Eleven spin-½ electrons on Haldane's sphere at 2l = 10 with Coulomb repulsion in the n = 1 level, total spin 5/2

N = 11 spin-½ electrons share the 11 orbitals of one Landau level on a sphere, a finite shell with l = 5. That is the value 2l = N − 1 of the ferromagnetic ν = 1 state. With n_m the number of pairs of angular momentum 2l − m (spin triplets for odd m, singlets otherwise), and Haldane's pseudopotentials V_m as coefficients,
H = 0.7711 n₀ + 0.5436 n₁ + 0.6285 n₂ + 0.4469 n₃ + 0.3836 n₄ + 0.3481 n₅ + 0.3253 n₆ + 0.3102 n₇ + 0.3002 n₈ + 0.294 n₉ + 0.2911 n₁₀.
These are the rounded values for 1/r (in units of e²/εℓ) in the n = 1 Landau level, with r the chord in magnetic lengths ℓ and radius √4. There is no neutralizing background. Bound the lowest energy E with total spin S = 5/2.

Bounds are rounded outwards (lower ones down, upper ones up), and the certificate's constant down. Gaps come from the printed numbers.

The 11 numbers n_m ≥ 0 sum to 55, of which S(S + 1)/2 + 3N(N − 2)/8 = 83/2 are triplets. Spread evenly over the pair states they give 25.528, the mean energy of all 24,200 states with S = S_z = 5/2. The best S = 5/2 vector in 1,525 occupation states (0.2 s) gives E ≤ 24.451. Gaps to the upper bound are given as shares of the 1.077 gained below that mean.

Minimizing ⟨H⟩ over mean n_m, under conditions that every state obeys, bounds E from below. The rank-k density multipole has the square G_k = 11 + 2 Σ R_k(m) n_m ≥ 0, where the 6j symbol in R_k(m) = 11(−1)^m{5 5 10−m; 5 5 k} makes it a polynomial in x = (10 − m)(11 − m)/60 − 1: R₁ = x, R₂ = (60 x² + x − 20)/39. The spin density gives G′_k = 33 + 2 (Σ_triplet − 3 Σ_singlet) R_k n_m ≥ 0.
With G₁ alone, the minimum 23.397 has n₁ = 19.3, n₄ = 13.5 and n₅ = 22.2, where R₁ ≈ 0.500, −0.300, −0.500 and G₁ = 0.
With G₁ and G₂ alone, the minimum 23.520 has n₁ ≈ 22.67, n₄ ≈ 4.30, n₅ = 546/29 and n₆ ≈ 9.20, where R₂ ≈ −0.115, −0.382, −0.141, 0.154 and G₁ = G₂ = 0.
With G₁, …, G₄ alone, the minimum 23.655 has n₁ ≈ 20.74, n₃ ≈ 2.93, n₄ = 13.5, n₅ ≈ 12.01 and n₉ ≈ 5.81, where R₄ ≈ −0.462, 0.410, 0.154, −0.256, 0.667 and G₁ = G₂ = G₄ = 0.
With G₁, …, G₅ alone, the minimum 23.828 has n₁ ≈ 19.43, n₃ ≈ 9.51, n₄ ≈ 13.04, n₇ ≈ 11.32, n₈ = 43/93 and n₉ ≈ 1.24, where R₅ ≈ −0.288, 0.038, −0.378, 0.462, 0.141, −0.500 and G₁ = G₂ = G₄ = G₅ = 0.
Each row gives the bound, and the multipole that its minimum violates most (relative to its constant term), both from unrounded n_m.
conditions | E ≥ | gap | worst multipole | time
G_k, k ≤ 1 | 23.397 | 98% | G₅ = −20 | <1 ms
G_k, k ≤ 2 | 23.520 | 86% | G₄ = −27 | <1 ms
G_k, k ≤ 3 | 23.520 | 86% | G₄ = −27 | <1 ms
G_k, k ≤ 4 | 23.655 | 74% | G₅ = −22 | 1 ms
G_k, k ≤ 5 | 23.828 | 58% | G₆ = −12 | 1 ms
G_k, k ≤ 6 | 23.898 | 51% | G₇ = −6.0 | 2 ms
G_k, k ≤ 8 | 23.925 | 49% | G′₂ = −16 | 2 ms
all G_k, G′_k | 23.935 | 48% | all ≥ 0 | 4 ms
Onsager's choice, subtracting the potential's own multipole expansion, gives 23.911 (gap 50%).

A rounded certificate for the full linear program subtracts
0.1342 G₁ + 0.025 G₂ + 0.0042 G₃ + 0.0372 G₄ + 0.0571 G₅ + 0.0394 G₆ + 0.0173 G₇ + 0.0018 G′₂ − 0.0044 (triplets − 83/2)
from H, leaving the constant −3.70040 and pair energies ≥ 0.50228. So E ≥ 55·0.50228 − 3.70040 ≥ 23.925. The best trial state's excess of 0.526 over that sits, by unrounded values, in G₅ (24%), G₆ (23%), G₇ (15%), G₄ (13%), G₁ (10%) and G′₂ (7%), with the other 8% in smaller terms. The unrounded certificate, which isn't printed, proves the stronger 23.935.

For cubic O, O†O + OO† has no three-body part, so it constrains the n_m too. Its positivity for O = a†a†a† (T1: 25 blocks up to 4×4, 40 ms) gives 24.260 (gap 18%). Adding O = a†a†a (T2: 31 blocks up to 11×11, 0.1 s) gives 24.303 (gap 14%). In all, 24.303 ≤ E ≤ 24.451, with the lower bound from the run with T2, whose own certificate isn't printed.

The mean n_m for m ≤ 9 at each optimum, and the structure factor from all the unrounded n_m (uncertified):
m | x | spread evenly | linear program | + T1, T2 | best trial
0 | 0.83 | 4.30 | 0.002 | 0.84 | 0.98
1 | 0.50 | 14.34 | 18.97 | 17.14 | 16.86
2 | 0.20 | 3.48 | 0.23 | 2.13 | 2.74
3 | −0.07 | 11.32 | 14.07 | 11.82 | 11.56
4 | −0.30 | 2.66 | 2.55 | 3.88 | 3.84
5 | −0.50 | 8.30 | 6.07 | 7.33 | 7.29
6 | −0.67 | 1.84 | 6.80 | 3.61 | 3.32
7 | −0.80 | 5.28 | 0.51 | 3.89 | 4.16
8 | −0.90 | 1.02 | 3.92 | 2.50 | 2.16
9 | −0.97 | 2.26 | 1.90 | 1.32 | 1.63
G_k/11 for k = 1, …, 10, linear program: 0, 0, 0, 0, 0, 0, 0, 0.08, 1.42, 1.22.
+ T1, T2: 0.00, 0.06, 0.16, 0.11, 0.15, 0.22, 0.37, 0.51, 0.67, 0.95.
Best trial: 0.04, 0.07, 0.12, 0.16, 0.20, 0.28, 0.41, 0.54, 0.66, 0.83.

The same conditions, spin by spin:
S | E ≥ | E ≤
1/2 | 24.418 | 24.671
3/2 | 24.375 | 24.573
5/2 | 24.303 | 24.451
7/2 | 24.202 | 24.304
9/2 | 24.072 | 24.128
11/2 | 23.914 | 23.915
So the ground state has S = 11/2.